Certifying the spin gap of a 2×5 ladder in the Hubbard model

The 10 sites have one orbital each, and the 13 bonds are 1–2–3–4–5, 6–7–8–9–10, 1–6, 2–7, 3–8, 4–9 and 5–10. The Hamiltonian is H = −t Σ hᵢⱼ + U Σ nᵢ↑nᵢ↓, where hᵢⱼ = Σσ (c†ᵢσ cⱼσ + h.c.) hops along a bond. Here t = 1 and U = 3, so energies are in units of t.

For nine electrons in this finite lattice model, E(S) is the lowest energy with total spin S. Which spin lies lowest, and by how much?

Bounds are rounded outwards (lower ones down, upper ones up). Gaps and percentages come from the rounded numbers.

The one-electron levels are ±2.732, ±2, ±1, ±0.732 and 0 (twice), so nine free electrons leave an open shell, with one in the two orbitals at 0. That level is spanned by |1⟩ − |5⟩ − |7⟩ + |9⟩ and |2⟩ − |4⟩ − |6⟩ + |10⟩, which share no site. The table has the first four of the five possible spins.

S | multiplets | free electrons | E(S) ≤ (Lanczos vector)
1/2 | 27,720 | −12.93 | −8.381
3/2 | 19,800 | −12.20 | −7.971
5/2 | 4,950 | −10.46 | −7.047
7/2 | 440 | −7.46 | −5.453

The trial states suggest Δ = E(3/2) − E(1/2) ≈ 0.410, but a positive lower bound on Δ needs a lower bound on E(3/2) above −8.381. We minimize ⟨H⟩ over moments for which ⟨A†B⟩ is a positive semidefinite matrix, and verify the dual solution in interval arithmetic. The sector enters as ⟨A†Z⟩ = 0 for Z = Σnᵢ − 9 and the total Sᶻ − S and S⁺, which annihilate a multiplet's top state. Moments are averaged over the four permutations of the sites that preserve H. Rung 0 draws A and B from 1, cᵢσ, nᵢ, nᵢ↑nᵢ↓, cᵢ↑cᵢ↓ and the spins Sᵢ, and each later rung adds a family, all together with adjoints, spin-rotated images and i ↔ j.

rung | added | moments | seconds | E(1/2) ≥ | E(3/2) ≥ | Δ ≥ | Δ ≤
0 | – | 183 and 183 | 0.2 | −12.929 | −12.197 | −3.816 | 4.958
1 | nᵢ↓cᵢ↑ on the 10 sites | 259 and 259 | 0.2 | −9.594 | −9.049 | −0.668 | 1.623
2 | Sᶻᵢcⱼ↑ + S⁻ᵢcⱼ↓ on the 13 bonds | 645 and 645 | 1 | −9.054 | −8.564 | −0.183 | 1.083
3 | Sᶻᵢcₖ↑ + S⁻ᵢcₖ↓ on the 14 pairs i, k two bonds apart | 1378 and 1378 | 5.0 | −8.869 | −8.437 | −0.056 | 0.898
4 | c†ⱼ↓cᵢ↑cᵢ↓ on the 13 bonds | 2214 and 2214 | 13 | −8.856 | −8.407 | −0.026 | 0.885
5 | c†ᵢσ cⱼσ′ and cᵢσ cⱼσ′ on the 13 bonds | 2663 and 2663 | 22 | −8.837 | −8.370 | 0.011 | 0.866
6 | nᵢcⱼ↑ on the 13 bonds | 3678 and 3678 | 46 | −8.800 | −8.320 | 0.061 | 0.829

Rung 5 is the first to prove Δ > 0, and the last bracket is 187% as wide as the expected gap. For the other spins, rung 1 without the condition on S⁺ gives E(S) ≥ −7.852 for all S ≥ 5/2. So the ground state is a doublet, and these bounds put every other spin at least 0.061 higher. The differences of each rung's two lower bounds, 0.545, 0.490, 0.432, 0.449, 0.467 and 0.480 from rung 1 on, are only estimates. At rung 3, a rotation-invariant mixture with only ⟨S²⟩ ≥ 15/4 has 655 moments and gives E(3/2) ≥ −8.886, a loss of 0.449. Keeping Sᶻ = 3/2 but dropping the condition on S⁺ gives −8.437, with no loss at these digits.

Some uncertified moments at rung 6, beside the symmetry-averaged trial states', are:

moment | S = 1/2, optimum | S = 1/2, trial | S = 3/2, optimum | S = 3/2, trial
⟨Sᶻ₁⟩ | 0.063 | 0.067 | 0.167 | 0.137
⟨Sᶻ₂⟩ | 0.056 | 0.069 | 0.159 | 0.207
⟨Sᶻ₃⟩ | 0.012 | −0.022 | 0.099 | 0.061
⟨h₁₂⟩ | 0.936 | 1.140 | 0.874 | 0.852
⟨h₁₆⟩ | 0.992 | 0.841 | 0.938 | 1.101
⟨h₂₃⟩ | 1.000 | 0.988 | 0.852 | 0.799
⟨h₂₇⟩ | 0.580 | 0.341 | 0.681 | 0.641
⟨h₃₈⟩ | 0.674 | 0.693 | 0.776 | 0.951
electrons per orbital at −1.000 | 1.746 | 1.816 | 1.562 | 1.820
electrons per orbital at −0.732 | 1.711 | 1.770 | 1.299 | 0.996
electrons per orbital at 0.000 | 0.689 | 0.570 | 0.908 | 0.989
electrons per orbital at 0.732 | 0.114 | 0.172 | 0.219 | 0.091
electrons per orbital at 1.000 | 0.107 | 0.140 | 0.176 | 0.148

For other values of U the first rungs give these lower bounds on Δ.

U | E(1/2) ≤ | E(3/2) ≤ | difference | rung 1 | rung 2 | rung 3 | rung 4
−8 | −37.332 | −31.719 | 5.613 | 3.761 | 4.037 | 4.216 | 4.319
−2 | −17.584 | −16.224 | 1.360 | 0.805 | 0.891 | 0.986 | 1.033
1 | −11.093 | −10.528 | 0.565 | 0.337 | 0.433 | 0.478 | 0.487
2 | −9.584 | −9.119 | 0.465 | −0.192 | 0.100 | 0.193 | 0.214
4 | −7.442 | −7.063 | 0.379 | −1.041 | −0.405 | −0.249 | −0.214
8 | −5.332 | −5.032 | 0.300 | −1.818 | −0.840 | −0.616 | −0.573
16 | −3.939 | −3.806 | 0.133 | −2.157 | −1.002 | −0.749 | −0.694